Completing the square for H₇⁶⁺ as a hexagonal pyramid

Nuclei 1–6 (charge 1) are at height z = 0, 1.2 from the z axis, at azimuths 0°, 60°, …, 300°; nucleus 7 (charge 1) is at (0,0,1.44). They are held fixed. An electron in ℝ³, at distances r₁, …, r₇ from them, has H = −½Δ − 1/r₁ − … − 1/r₇ in atomic units. We bound its ground energy E from below by an inequality that holds point by point.

Bounds are rounded outwards (lower ones down, upper ones up). Gaps, and the percentages of them closed, come from the printed numbers.

For any real vector field F, ‖∇ψ + Fψ‖² ≥ 0 shows that E is at least the infimum of W = V + ½div F − ½|F|², V being H's potential. With unit vectors uᵢ pointing away from the nuclei, div uᵢ = 2/rᵢ. So F = u₁ + u₂ + u₃ + u₄ + u₅ + u₆ + u₇ cancels V exactly, but reaches |F| = 7 far away and proves only E ≥ −24.5.

The point group C₆v makes the sites within {1–6} equivalent. The distances are
site | to 1 | to 2 | to 3 | to 4 | to 5 | to 6 | to 7
1 | 0 | 1.2 | 2.08 | 2.4 | 2.08 | 1.2 | 1.87
7 | 1.87 | 1.87 | 1.87 | 1.87 | 1.87 | 1.87 | 0

Keep those cusps but let F = Σ fᵢuᵢ weaken with tᵢ = rᵢ/(rᵢ + 1.5). Then V + ½div F = Σ [(fᵢ − Zᵢ)/rᵢ + ½uᵢ·∇fᵢ], Zᵢ being the charges. Tuning the coefficients, and then searching among round ones nearby, gives
f₁ = 1 − 2t₁ − 4t₁² + 2.2t₁(t₂+t₆) + t₁(t₃+t₅) − 1.5t₁t₄ + 0.6t₁t₇,
f₇ = 1 − 1.3t₇ − 1.8t₇² + 0.3t₇(t₁+t₂+t₃+t₄+t₅+t₆),
and the others by symmetry. Far away every t is 1, so Σ fᵢ = 6×0.5 + (−0.3) = 2.7 and W = −3.645. At some nearer points, in floating point, with W from the two rounded columns before it:
point | all tᵢ | all fᵢ | V + ½div F | ½F² | W
centroid | 0.45 0.45 0.45 0.45 0.45 0.45 0.45 | 0.41 0.41 0.41 0.41 0.41 0.41 0.41 | −4.805 | 6×10⁻⁷ | −4.805
midway 1–2 | 0.29 0.29 0.51 0.59 0.59 0.51 0.54 | 0.76 0.76 0.13 0.27 0.27 0.13 0.22 | −4.158 | 0.347 | −4.505
midway 1–7 | 0.38 0.46 0.54 0.56 0.54 0.46 0.38 | 0.59 0.38 0.23 0.25 0.23 0.38 0.57 | −4.293 | 0.411 | −4.704
midway 1–3 | 0.41 0.29 0.41 0.51 0.55 0.51 0.51 | 0.43 0.76 0.43 0.25 0.33 0.25 0.28 | −4.637 | 0.034 | −4.671
midway 1–4 | 0.44 0.44 0.44 0.44 0.44 0.44 0.49 | 0.42 0.42 0.42 0.42 0.42 0.42 0.32 | −4.732 | 0.052 | −4.784
At a nucleus W stays finite, but can depend on the direction of approach: −4.19 ± 0.40 at 1 and −4.36 ± 0.26 at 7. The lowest value that a search finds is −4.812, at the distances 1.2, 1.2, 1.2, 1.2, 1.2, 1.2, 1.1 from the nuclei. Points prove nothing between them, so interval arithmetic covers space, up to symmetry, with about 30000 boxes, and proves W ≥ −4.82 in all of them and beyond. Hence E ≥ −4.82.

W is concave in the coefficients, so tuning them is a convex problem. The proved floors below come from unrounded coefficients, tuned with a penalty on their size and a margin far away to spare boxes; the last column is the optimum without those, on sample points and uncertified. If ten million boxes give no proof, the penalty is raised, and the table counts only the last try. Gaps are measured from the top of −4.6219 ≤ E ≤ −4.6205, which 18 Sturmian shells give in 2.9 s.
terms in fᵢ | coefficients | E ≥ | gap/(−E) | boxes | time | optimum
tᵢ | 2 | −6.5 | 41% | 2000 | 0.9 s | −6.43
up to tᵢ² | 4 | −6.49 | 40% | 2000 | 0.6 s | −6.43
up to tᵢ⁴ | 8 | −5.08 | 9.9% | 30000 | 0.9 s | −5.07
up to tᵢ², tᵢtⱼ | 9 | −4.77 | 3.2% | 100000 | 2.4 s | −4.76
up to tᵢ³, tᵢtⱼ | 11 | −4.672 | 1.1% | 800000 | 9.5 s | −4.671
up to tᵢ⁴, tᵢtⱼ, tᵢ²tⱼ, tᵢtⱼ² | 23 | −4.645 | 0.53% | 2000000 | 23 s | −4.640

From the optimum −6.43, two more powers of tᵢ close 75% of the gap, and the products tᵢtⱼ instead close 92%. Leaving out one product and its symmetric partners lowers the optimum −4.76 to −5.03 for t₁t₇ (1.87 apart), but widens the fourth row's optimal gap by under a fifth for t₁t₂ (1.2 apart), t₁t₃ (2.08 apart) or t₁t₄ (2.4 apart).